A two-dimensional donor with Rashba and Dresselhaus couplings, in a Zeeman field

In effective atomic units, H = ½p² + 0.75σ_xp_y − 0.25σ_yp_x − ½σ_z − 1/r, with Pauli matrices σ. The Rashba and Dresselhaus constants are 0.5 and 0.25, with x along [110]. Enclose E, the lowest level with J_z = L_z + σ_z/2 ≡ 1/2 mod 2, in the 2D continuum.

Bounds, including intermediate ones, are rounded outwards (lower ones down, upper ones up), and each ε up to which W ≥ 0 is proved is rounded down. Gaps and percentages come from the printed numbers.

Without the attraction, H₀ has the lowest band ½p² − √((0.75p_y)² + (0.25p_x)² + 0.5²). At its minimum the spin makes an angle with the field whose cosine is 8/9, and the energy is E₀ = −0.75²/2 − 0.5²/1.125 = −145/288.

Absorbing the coupling into a matrix gauge field costs at most (0.0625 + 0.5625)/2, so the diamagnetic inequality gives E ≥ −2 − 0.3125 − 0.5 = −2.8125. Giving 0.365p² to the attraction puts its lowest level in this sector, n = 1/2, at −2/0.73. Then the band of H₀ − 0.365p² starts at −0.75²/0.54 − 0.27·0.5²/1.125 = −661/600. Together, E ≥ −3.842. From above, the trial function e^(−λr) with n, m, spin = 1/2, 0, ↑ has ⟨H⟩ = 0.5λ² − 2λ − 0.5, and λ = 2 gives E ≤ −2.5.

To prove E ≥ ε, show that H − ε has no negative eigenvalue. For a share t of the kinetic energy, write H − ε = [t(p² + λ²)/2 − 1/r] + W. The bracket is diagonal in the Sturmians, which are Coulomb functions with the common exponent λ and ⟨1/r⟩ = 1. Its entries are tλn − 1, with n = radial nodes + |m| + ½, so only the first few are negative. If W ≥ 0, then W ≥ WP(PWP)⁻¹PW for any projector P (Aronszajn), and with P on a few Sturmians that leaves a finite matrix. For one function φ, with w = ⟨s, Wφ⟩ on each Sturmian s, the determinant changes sign, so that one negative eigenvalue is lifted, if ⟨φ, Wφ⟩ + Σw²/(tλn − 1) < 0. Sturmians left out of a table have w = 0.

Take t = 0.63, λ = 2.5 and ε = −2.84. Then the band of H₀ − 0.315p² starts at −0.75²/0.74 − 0.37·0.5²/1.125 ≥ −0.84236. That is at least ε + tλ²/2 = −0.87125, so W ≥ 0. For the single Sturmian φ with n, m, spin = 1/2, 0, ↑,
  Wφ = [0.4625/r − 0.285 + 0.75σ_xp_y − 0.25σ_yp_x − ½σ_z]φ.
The table has each operator's element between s and φ at λ = 1. By scaling, w is their sum with the weights −0.285/2.5 = −0.114, 0.75, −0.25 and −0.5/2.5 = −0.2, plus 0.4625 for s = φ.
s (n, m, spin) | overlap | σ_xp_y | σ_yp_x | σ_z | w | tλn − 1 | w²/(tλn − 1)
1/2, 0, ↑ | 1/2 | 0 | 0 | 1/2 | 0.3055 | −0.2125 | −0.4392
3/2, 0, ↑ | −1/2 | 0 | 0 | −1/2 | 0.1570 | 1.3625 | 0.01809
3/2, 1, ↓ | 0 | √2/4 | −√2/4 | 0 | 0.3536 | 1.3625 | 0.09177
3/2, −1, ↓ | 0 | −√2/4 | −√2/4 | 0 | −0.1768 | 1.3625 | 0.02294
The last column and ⟨φ, Wφ⟩ = 0.3055 add up to −9.0e-4 < 0. That lifts the bracket's only negative entry, so E ≥ −2.84.

A mixture φ = Σ c·s does better, at t = 0.61, λ = 2.5 and ε = −2.75. Then the band of H₀ − 0.305p² starts at −0.75²/0.78 − 0.39·0.5²/1.125 ≥ −0.80783. That covers ε + tλ²/2 = −0.84375. With ⟨X⟩ for ⟨s, Xφ⟩ at λ = 2.5,
  w = ⟨s, Wφ⟩ = 0.975·n·c − 0.375⟨1⟩ + 0.75⟨σ_xp_y⟩ − 0.25⟨σ_yp_x⟩ − 0.5⟨σ_z⟩.
s (n, m, spin) | c | ⟨1⟩ | ⟨σ_xp_y⟩ | ⟨σ_yp_x⟩ | ⟨σ_z⟩ | w | tλn − 1 | w²/(tλn − 1)
1/2, 0, ↑ | 15 | 3.200 | −1.061 | 0.3536 | 3.200 | 3.628 | −0.2375 | −55.42
3/2, 0, ↑ | −1 | −3.600 | 0 | 0 | −3.600 | 1.688 | 1.2875 | 2.213
3/2, 1, ↓ | −2 | −1.200 | 5.303 | −5.303 | 1.200 | 2.228 | 1.2875 | 3.856
3/2, −1, ↓ | 1 | 0.6000 | −5.303 | −5.303 | −0.6000 | −1.114 | 1.2875 | 0.9639
5/2, 0, ↑ | 0 | 0.40000 | 1.0607 | −0.35355 | 0.40000 | 0.5339 | 2.8125 | 0.10
5/2, 1, ↓ | 0 | 0.6928 | −0.6124 | 0.6124 | −0.6928 | −0.5258 | 2.8125 | 0.098
5/2, −1, ↓ | 0 | −0.3464 | 0.6124 | 0.6124 | 0.3464 | 0.2629 | 2.8125 | 0.025
5/2, 2, ↑ | 0 | 0 | −1.732 | −1.732 | 0 | −0.8660 | 2.8125 | 0.27
5/2, −2, ↑ | 0 | 0 | −0.8660 | 0.8660 | 0 | −0.8660 | 2.8125 | 0.27
Here Σ cw = 47.16 and the last column sums to −47.62. Their total is negative, so E ≥ −2.75.

Now P takes all Sturmians with n ≤ N. The upper bound is Rayleigh–Ritz's in the same shells, with its own λ, and both are checked in interval arithmetic.
N | functions | λ | t | lower | upper | gap/binding | seconds, given λ
1/2 | 1 | 2.4 | 0.66 | −2.84 | −2.50 | 0.15 | 0.009
3/2 | 4 | 2.3 | 0.677 | −2.7366 | −2.7268 | 0.0044 | 0.01
5/2 | 9 | 2.3 | 0.677 | −2.734961 | −2.73450 | 2.1e-4 | 0.01
9/2 | 25 | 2.3 | 0.67 | −2.73486536 | −2.73486490 | 2.1e-7 | 0.01
The binding energy obeys 2.23139267 ≤ E₀ − E ≤ 2.23139314, and relative gaps use its lower end. The earlier lower bounds fall short of the best upper one by 3.5% (diamagnetic inequality), 50% (shared kinetic energy), 4.7% (one-function projection) and 0.68% (mixture).

Perturbation theory from −2 adds −0.5 at first order, and −0.3125 (|m| = 1) at second order. Its total, −2.8125, is below the best lower bound by 3.5% of the binding energy.

At N = 5/2 and λ = 2.3, a small t leaves more Sturmians with tλn < 1, and a large t makes W ≥ 0 fail sooner:
t | 1/(tλ) | W ≥ 0 is proved up to ε = | lower
0.07 | 6.21 | −0.695 | none found
0.2 | 2.17 | −1.059 | −2.7387
0.4 | 1.09 | −1.661 | −2.73560
0.677 | 0.642 | −2.734 | −2.734961
0.83 | 0.524 | −3.888 | −3.89

The best Ritz function's moments (uncertified), with the first trial's in brackets, are ⟨1/r⟩ ≈ 4.10 (4.00), ⟨r⟩ ≈ 0.481 (0.500), ⟨σ_xp_y⟩ ≈ −0.581 (0), ⟨σ_yp_x⟩ ≈ 0.169 (0) and ⟨σ_z⟩ ≈ 0.891 (1.00). The weights of abs(m) = 0, 1 and 2 are 0.9435, 0.0547 and 0.0017, with the rest at higher abs(m).

Other levels, bounded the same way:
sector | level | lower | upper | level − E ≥ | ≤
J_z ≡ −1/2 mod 2 | 1 | −1.9443 | −1.9442 | 0.7905 | 0.7907

The sector's lowest level of H + gσ_z is concave in g, and its slope is the mean ⟨σ_z⟩. So the chords between lower bounds at ±g and E ≤ −2.73486490 enclose that mean.
g | lower at g | lower at −g | mean ≥ | ≤
0.1 | −2.64637162 | −2.82442231 | 0.884 | 0.896
0.01 | −2.72596559 | −2.74377574 | 0.8899 | 0.8911
0.002 | −2.73308455 | −2.73664659 | 0.89017 | 0.89085